Bounds on the strength of the ²B₁ → ²A₁ line of chlorine dioxide

Chlorine dioxide, ClO₂, lies in the yz plane, with z pointing from Cl along the bisector of its two equal bonds. It has Cl–O = 1.52 Å and ∠OClO = 118°. Ĥ is the Coulomb Hamiltonian of 19 electrons (14 more are frozen) in 12 orbitals: 5a₁² 3b₂² 6a₁² 7a₁² 2b₁² 4b₂² 5b₂² 8a₁² 1a₂² 3b₁¹ of Hartree–Fock (ROHF) in cc-pVDZ, and the 2 virtual combinations closest to the STO-3G space. Its rounded integrals define a finite-basis problem, not the continuum one. Energies are in mEh, with totals counted from E(ROHF) = −608.944 Eh. The spin-averaged Fock levels are 5a₁ −1528 (52% on O), 3b₂ −1382 (80% on O), 6a₁ −1017 (53% on O), 7a₁ −716 (51% on O), 2b₁ −708 (66% on Cl), 4b₂ −707 (72% on O), 5b₂ −524 (100% on O), 8a₁ −516 (85% on O), 1a₂ −512 (100% on O), 3b₁ −239 (65% on O), 9a₁ 283 (60% on O) and 6b₂ 360 (52% on Cl). Percentages are uncertified weights of orbitals on sets of like atoms and, below, of vectors in excitations i → a of the ROHF determinant (only the largest are listed). The active orbitals are then relaxed to minimize the mean energy of the two states below (CASSCF), and keep their names.

ψ₀ is the lowest of 2106 ²B₁ states and ψ₁ the lowest of 2199 ²A₁ states (in C₂v), ω above it. Bound T = |⟨ψ₁|Σx|ψ₀⟩|, with the sum over electrons, in bohr, and this component's oscillator strength f = ⅔ωT² (ω in Eh), given sharp floors under the next level of each symmetry. The trial pairs φ₀, φ₁ start from the determinant with ROHF's occupations and its best combination of single excitations (rank 0/1), and are improved by the Ritz method in their Krylov spaces. Bounds are rounded outwards. Widths are taken from the printed bounds; other table entries, intermediate steps and diagnostics use unrounded values.

As an exception, the bounds on f come from the printed ones on T and ω. The sines s₀ and s₁ and the margin e are rounded up, and the percentage after “at least” down.

ψ₁ is 86% 8a₁ → 3b₁. The second levels, rounded down and proved by untimed Cholesky factorizations, are β = 168 for ²B₁ (41% 2b₁ → 3b₁) and 88 for ²A₁ (75% 3b₁ → 9a₁). Filling the highest eigenvalues of x in these orbitals, 0.95, 0.67, 0.66, 0, 0, 0, 0, 0, 0 and −0.66, with 19 electrons gives ‖Σx‖ ≤ 4.0.

A trial state with mean energy E and spread σ is within an angle tan θ ≤ σ/(β − E) of its target; call the resulting sines s₀ and s₁. Let t = |⟨φ₁|Σx|φ₀⟩|, and let Δ_j = √(‖Σx φ_j‖² − t²) be the size of whatever else the operator makes of φ_j. Splitting each ψ along and across its φ, Cauchy–Schwarz puts T within e = s₁Δ₀ + s₀Δ₁ + s₀s₁‖Σx‖ of t cos θ₀ cos θ₁.

At Krylov 12, tan θ₀ ≤ 3.370/(168 + 128.864) and tan θ₁ ≤ 6.624/(88 + 36.420), so s₀ = 0.0114 and s₁ = 0.0532. There t = 0.06500, Δ₀ = 0.821 (68% 6a₁ → 3b₁ and 14% 2b₁ → 9a₁) and Δ₁ = 0.461 (47% 2b₁ 8a₁ → 3b₁ 9a₁ and 21% 8a₁ → 9a₁). So e = 0.0532×0.821 + 0.0114×0.461 + 0.0114×0.0532×4.0 ≈ 0.052, and T lies between 0.9985×0.06500 − e and 0.06500 + e, in [0.01, 0.12]. Temple's corrections σ²/(β − E) are 0.0383 and 0.353, which put ω in [92.09, 92.49] about E₁ − E₀ = 92.444.
trial pair | dimensions | ms | t | Δ₀ | Δ₁ | s₀ | s₁ | T | ω | f
rank 0/1 | 1/9 | 0.3 | 0.08256 | 0.860 | 0.485 | no bound, as E > β | – | – | – | –
Krylov 2 | 2/2 | 15 | 0.07692 | 0.848 | 0.492 | 0.633 | 0.905 | [0, 3.5] | [−332, 265] | ≤ 2.2
Krylov 4 | 4/4 | 30 | 0.07130 | 0.835 | 0.475 | 0.299 | 0.568 | [0, 1.4] | [34, 120] | [0, 0.16]
Krylov 6 | 6/6 | 45 | 0.06617 | 0.828 | 0.467 | 0.166 | 0.318 | [0, 0.62] | [78, 101] | [0, 0.026]
Krylov 8 | 8/8 | 59 | 0.06368 | 0.824 | 0.464 | 0.0815 | 0.196 | [0, 0.33] | [87.6, 94.6] | [0, 0.0069]
Krylov 12 | 12/12 | 88 | 0.06500 | 0.821 | 0.461 | 0.0114 | 0.0532 | [0.01, 0.12] | [92.09, 92.49] | [0, 0.00089]
Krylov 16 | 16/16 | 120 | 0.06572 | 0.820 | 0.460 | 0.00229 | 0.0138 | [0.053, 0.079] | [92.389, 92.415] | [0.00017, 0.00039]
Krylov 24 | 24/24 | 180 | 0.06567 | 0.820 | 0.460 | 6.16×10⁻⁵ | 0.000921 | [0.0648, 0.0665] | [92.410, 92.411] | [0.000258, 0.000273]

At Krylov 24, 96% of e comes from the upper state's angle alone; the upper state is 124 below its β, and the lower one 297. T's interval, of first order in the errors, is 2.6% of its middle wide, while ω's, of second order, is 0.0011%. This space has no diffuse or outer correlating orbitals, so the real line can lie far from the model's. The starting pair gives f = 0.000383, at least 40% too high.

Varying ∠OClO, with new orbitals, Krylov 24 gives (omitting any geometry where the exact T or ω is too small, or ψ₁ is far from the starting φ₁):
∠OClO | upper state | s₀ | s₁ | T | ω
118° | 86% 8a₁ → 3b₁ | 6.16×10⁻⁵ | 0.000921 | [0.0648, 0.0665] | [92.410, 92.411]
140° | 83% 8a₁ → 3b₁ | 0.000433 | 0.00565 | [0.0906, 0.1003] | [82.574, 82.576]
160° | 75% 3b₁ → 9a₁ | 0.00568 | 0.115 | [0, 0.15] | [22.88, 23.50]

The energy ω falls at each step from 118° to 160°.